The Neumann gap of an octomino

· A · ·
· B C D
E F G ·
· H · ·

With ∂ψ/∂n = 0 on the boundary of these 8 unit squares, the continuum −∇² has λ₁ = 0. Bound λ₂. How good are the upper bounds from its area and moments?

Bounds are rounded outwards (lower ones down, upper ones up). Widths and ratios come from the printed bounds.

Let m be the mean of ψ on a square. Over adjacent pairs, Σ(m − m′)² ≤ ∫|∇ψ|², and the variance within the squares is at most ∫|∇ψ|²/π². Adding the variances between and within them gives 1/λ₂ ≤ 1/a + 1/π², where a is the gap of the squares' graph Laplacian.

Dropping FG leaves a tree. Join every pair of squares by its path. By Cauchy–Schwarz, 8/a is at most the largest total length of the paths through one link.

link | smaller side | sizes | each side's summed distances to it | total length
BC | CDG | 3, 5 | 2, 6 | 3×5 + 5×2 + 3×6 = 43
BF | EFH | 3, 5 | 2, 6 | 3×5 + 5×2 + 3×6 = 43
CD | D | 1, 7 | 0, 12 | 7 + 12 = 19
CG | G | 1, 7 | 0, 12 | 7 + 12 = 19
EF | E | 1, 7 | 0, 12 | 7 + 12 = 19
FH | H | 1, 7 | 0, 12 | 7 + 12 = 19
AB | A | 1, 7 | 0, 10 | 7 + 10 = 17

So a ≥ 8/43 and λ₂ ≥ 0.182. The full Laplacian has the diagonal (1, 3, 3, 1, 1, 4, 2, 1). With 0.506 taken off it, the pivots are 0.494, 0.470, 0.365, −2.25, 0.494, 2.07, 2.06, 0.0024. Only D's is negative, so a > 0.506 and λ₂ ≥ 0.481. From above, try a bilinear ψ with these corner values:

  · −15 −15   ·   ·
  · −10 −10 −18 −22
 23  10  −2 −12 −23
 21  19  11  −2   ·
  ·  21  23   ·   ·

Summed from A to H, ∫|∇ψ|² = (150 + 1536 + 784 + 424 + 532 + 1342 + 1596 + 448)/6 = 3406/3, ∫ψ² = (5700 + 1056 + 4360 + 12856 + 12226 + 3916 + 852 + 12520)/36 = 26743/18 and ∫ψ = 1/4. Without its mean, ψ gives λ₂ ≤ 0.765. On triangles of diameter h, Crouzeix–Raviart elements with Liu's correction, and conforming linear ones, give these lower and upper bounds:

h | edges | lower | upper | width/upper | time
1 | 56 | 0.556 | 0.767 | 28% | 7 ms
1/2 | 208 | 0.611 | 0.689 | 11% | 20 ms
1/4 | 800 | 0.632 | 0.662 | 4.5% | 20 ms
1/8 | 3136 | 0.641 | 0.653 | 1.8% | 0.1 s (also bounding λ₃ to λ₆)

From the picture's lower left corner, the centroid is (15/8, 2), the variances of x and y are 157/192 and 5/6, and their covariance is 3/16. So x + y, less its mean, gives λ₂ ≤ 0.988, which is 1.5 times the table's 0.653. The disc of equal area (Szegő–Weinberger) gives 1.8412²π/8 ≤ 1.34, or 2.1 times.